A Delsarte–Yudin test of a cyclic code of length 18 and dimension 10 over GF(2) as a ground state of exp(−r²) on S¹⁷

N = 1024 classical particles lie on the unit sphere in ℝ¹⁸, and r is the chord between two. The energy E sums exp(−r²) over all 523776 pairs, and E₀ is its minimum. The candidate is the sequences of length 18 over GF(2) that obey the linear recurrence with characteristic polynomial z¹⁰ + z⁸ + z⁷ + z⁶ + z⁵ + z⁴ + z³ + z² + 1, with each symbol replaced by ±1 and the whole vector normalized.

Bounds are rounded outwards (lower ones down, upper ones up). Unlike other decimals, differences from a bound (also as percentages) use its printed value, and shares of the slack are rounded so that they add up.

Words that differ in w places have the inner product 1 − (1/9)w. The code is linear, and listing it gives each word's partners as 36 at w = 4, 96 at w = 6, 414 at w = 8, 288 at w = 10, 180 at w = 12, 9 at w = 16.

With t = x·y = 1 − r²/2, a pair has f(t) = exp(2t − 2). The zonal polynomials of S¹⁷ are P₁ = t, P₂ = (18t² − 1)/17, P₃ = (20t³ − 3t)/17, P₄ = (440t⁴ − 120t² + 3)/323, P₅ = (528t⁵ − 220t³ + 15t)/323, P₆ = (4576t⁶ − 2640t⁴ + 330t² − 5)/2261, … Decimals are calculated from unrounded values, and then rounded.
t | partners n | f | P₂ | P₃ | P₄ | P₅
−7/9 | 9 | 0.0285655 | 89/153 | −5159/12393 | 0.28305 | −0.18092
−1/3 | 180 | 0.06948345 | 1/17 | 7/459 | −397/26163 | 79/26163
−1/9 | 288 | 0.108368 | −7/153 | 223/12393 | 10403/2119203 | −0.0042533
1/9 | 414 | 0.1690133 | −7/153 | −223/12393 | 10403/2119203 | 27041/6357609
1/3 | 96 | 0.2635971 | 1/17 | −7/459 | −397/26163 | −79/26163
5/9 | 36 | 0.4111123 | 41/153 | 1285/12393 | 51683/2119203 | −1675/373977
So E/N = ½ Σ n f = 77.0255. The candidate's structure factors S_k = 1 + Σ n P_k are S₁ = 0, S₂ = 0, S₃ = 0, S₄ = 867328/235467, S₅ = 0, S₆ = 1.8850, so it's a 3-design. Any configuration's S_k are sums of squares, and for h = Σ c_k P_k,
2E/N = 1024c₀ − h(1) + Σ n (f − h) + Σ_(k≥1) c_k S_k.
A bound needs h ≤ f and c₁, c₂, … ≥ 0.

In an ideal 5-design, the 1023 partners would have Σt = −1, Σt² = 503/9, Σt³ = −1, Σt⁴ = 113/15, Σt⁵ = −1. Gauss quadrature puts them at the roots of 16700t³ + 3060t² − 2199t − 153, that is at −0.4367, −0.0657, 0.3192, with weights 123.67, 608.07, 291.26. Let h touch f nearby. The divided differences of f at −1/2, −1/2, 0, 0, 1/3, 1/3 are
order 0: 0.04978707, 0.04978707, 0.1353353, 0.1353353, 0.2635971, 0.2635971
order 1: 0.09957414, 0.1710964, 0.2706706, 0.3847856, 0.5271943
order 2: 0.1430446, 0.1991483, 0.342345, 0.4272261
order 3: 0.1122074, 0.1718361, 0.2546434
order 4: 0.07155443, 0.09936883
order 5: 0.03337728
Newton's products expand as
t + 1/2 = 1/2 + P₁
(t + 1/2)² = 11/36 + P₁ + (17/18) P₂
(t + 1/2)²t = 1/18 + (2/5) P₁ + (17/18) P₂ + (17/20) P₃
(t + 1/2)²t² = 1/45 + (3/20) P₁ + (391/792) P₂ + (17/20) P₃ + (323/440) P₄
(t + 1/2)²t²(t − 1/3) = 1/1080 + (19/880) P₁ + (221/2376) P₂ + (17/60) P₃ + (323/660) P₄ + (323/528) P₅
So h = 0.151137 + 0.2989555 P₁ + 0.2795013 P₂ + 0.1656544 P₃ + 0.06886209 P₄ + 0.0204183 P₅. The slack f − h = (t + 1/2)²t²(t − 1/3)² f⁽⁶⁾(ξ)/720 is nonnegative, like every derivative of f. Hence E₀/N ≥ (1024c₀ − h(1))/2 ≈ (1024 × 0.151137 − 0.9845286)/2, and
76.889 ≤ E₀/N ≤ 77.026.

These bounds differ by 0.137, which is 48% of the 0.287 saved over random positions. Of the slack, 1.8% comes from t = −7/9, 0.9% from t = −1/3, 0.4% from t = −1/9, 0.4% from t = 1/9, 3.0% from t = 5/9 and 93.5% from S₄.

Lower degrees give 69.0 (degree 1, contacts at −0.001), 73.5 (degree 2, contacts at −1, 0.054), 76.69 (degree 3, contacts at −0.242, 0.225) and 76.84 (degree 4, contacts at −1, −0.192, 0.261).